Is the ground state in a magnetic field rotationally symmetric?

(a) A particle in the plane has H = −∇² − BL + B²r²/4 + v, with L its angular momentum, B = 2 and v = r⁴ − r². Let E(m) be its lowest energy with L = m. Without a field the ground state has m = 0. Prove or refute that it still has.
(b) As in (a), with v = r⁴ − 4r².
(c) As in (a), with v = r⁴ − 16r².

Bounds are rounded outwards (lower ones down, upper ones up). Differences and percentages come from the rounded numbers as printed.

(a) For ψ = rᵐe^(imθ)f(r) with m ≥ 0, f is a radial function in 2m + 2 dimensions with V = v + B²r²/4 − mB, and E(−m) = E(m) + 2mB.

For m = 0, V = r⁴. The state ψ = e^(−ar²/2) has ⟨rⁿ⁺²⟩/⟨rⁿ⟩ = (n + 2)/(2a), and kinetic energy a. So ⟨H⟩ = a + 2/a², which has a minimum near a = 1.59, and a = 3/2 gives E(0) ≤ 3/2 + 8/9 = 43/18 < 2.39.

For m = 1, V = r⁴ − 2. For real W(r), integrating ‖f′ + Wf‖² by parts gives H = A†A + U, with A = d/dr + W and U = V + div W − W², where div W = W′ + 3W/r (it is enough to treat f that vanish near r = 0). As A†A ≥ 0, E(1) ≥ inf U, and a number lies under U if the difference can be written with no negative term. With W = ar, U = r⁴ − a²r² + 4a − 2, and inf U is largest near a = 1.59. For W = 3r/2,
  div W = 6 and W² = 9r²/4
  U = r⁴ − 9r²/4 + 4
  U − 175/64 = r⁴ − 9r²/4 + 81/64 = (r² − 9/8)² ≥ 0
so E(1) ≥ 175/64 > 2.73.

With the same W, each further unit of m adds 2W/r − B = 1 to U. So the bound holds for every m ≥ 1, and the claim is true here.

Uncertified, the levels for m = 0 to 2 are 2.345, 3.394 and 4.928. The proved E(1) − E(0) ≥ 2.73 − 2.39 = 0.34 is 32% of the numerical difference.

(b) For m = 1, V = r⁴ − 3r² − 2. Take f = (1 + 2r²)φ with φ = e^(−r²), so that f′/φ = 2r − 4r³. Averaging over the normalized φ², ⟨rⁿ⁺²⟩/⟨rⁿ⟩ = (n + 4)/4, so ⟨r²⟩ = 1, ⟨r⁴⟩ = 3/2, ⟨r⁶⟩ = 3 and ⟨r⁸⟩ = 15/2. Then
  norm = ⟨4r⁴ + 4r² + 1⟩ = 6 + 4 + 1 = 11
  kinetic = ⟨16r⁶ − 16r⁴ + 4r²⟩ = 48 − 24 + 4 = 28
  potential = ⟨4r⁸ − 8r⁶ − 19r⁴ − 11r² − 2⟩ = 30 − 24 − 57/2 − 11 − 2 = −71/2
and E(1) ≤ (28 − 71/2)/11 = −15/22 < −0.681.

For m = 0, V = r⁴ − 3r². For real W(r), integrating ‖ψ′ + Wψ‖² by parts gives H = A†A + U, with A = d/dr + W and U = V + div W − W², where div W = W′ + W/r (it is enough to treat ψ that vanish near r = 0). As A†A ≥ 0, E(0) ≥ inf U, and a number lies under U if the difference can be written with no negative term. With W = br² + ar, U = (1 − b²)r⁴ − 2abr³ − (a² + 3)r² + 3br + 2a, and inf U is largest near a = −0.304 and b = 0.828. For W = 4r²/5 − 7r/25,
  div W = 12r/5 − 14/25 and W² = 16r⁴/25 − 56r³/125 + 49r²/625
  U = 9r⁴/25 + 56r³/125 − 1924r²/625 + 12r/5 − 14/25
  U + 19/30 = (r − 4/3)²(9r²/25 + 176r/125 + 4/825) + (216/6875)(r − 155/108)² ≥ 0
so E(0) ≥ −19/30 > −0.634.

So the claim is false. Uncertified, the levels for m = 0 to 3 are −0.2841, −0.7239, −0.4109 and 0.4260. The proved E(0) − E(1) ≥ −0.634 + 0.681 = 0.047 is 11% of the numerical difference.

(c) For m = 5, V = r⁴ − 15r² − 10. Take f = φ = r¹⁷ e^(−3r²/2), so that f′/φ = 17/r − 3r. Averaging over the normalized φ², ⟨rⁿ⁺²⟩/⟨rⁿ⟩ = (n + 46)/6, so ⟨1/r²⟩ = 3/22, ⟨r²⟩ = 23/3 and ⟨r⁴⟩ = 184/3. Then
  kinetic = ⟨9r² − 102 + 289/r²⟩ = 69 − 102 + 867/22 = 141/22
  potential = ⟨r⁴ − 15r² − 10⟩ = 184/3 − 115 − 10 = −191/3
and E(5) ≤ 141/22 − 191/3 = −3779/66 < −57.25.

For m = 0, V = r⁴ − 15r². With W = ar², U = (1 − a²)r⁴ − 15r² + 3ar, and inf U is largest near a = 0.0729. For W = r²/6,
  div W = r/2 and W² = r⁴/36
  U = 35r⁴/36 − 15r² + r/2
  U + 57 = 35r⁴/36 − 15r² + r/2 + 57 = (r − 14/5)²(35r²/36 + 49r/9 + 88/15) + 2(r − 7/3)² + r/450 + 131/1125 ≥ 0
so E(0) ≥ −57.

So the claim is false. Uncertified, the levels for m = 0 to 5 are −50.878, −52.733, −54.301, −55.586, −56.595 and −57.336. The proved E(0) − E(5) ≥ −57 + 57.25 = 0.25 is 3.9% of the numerical difference.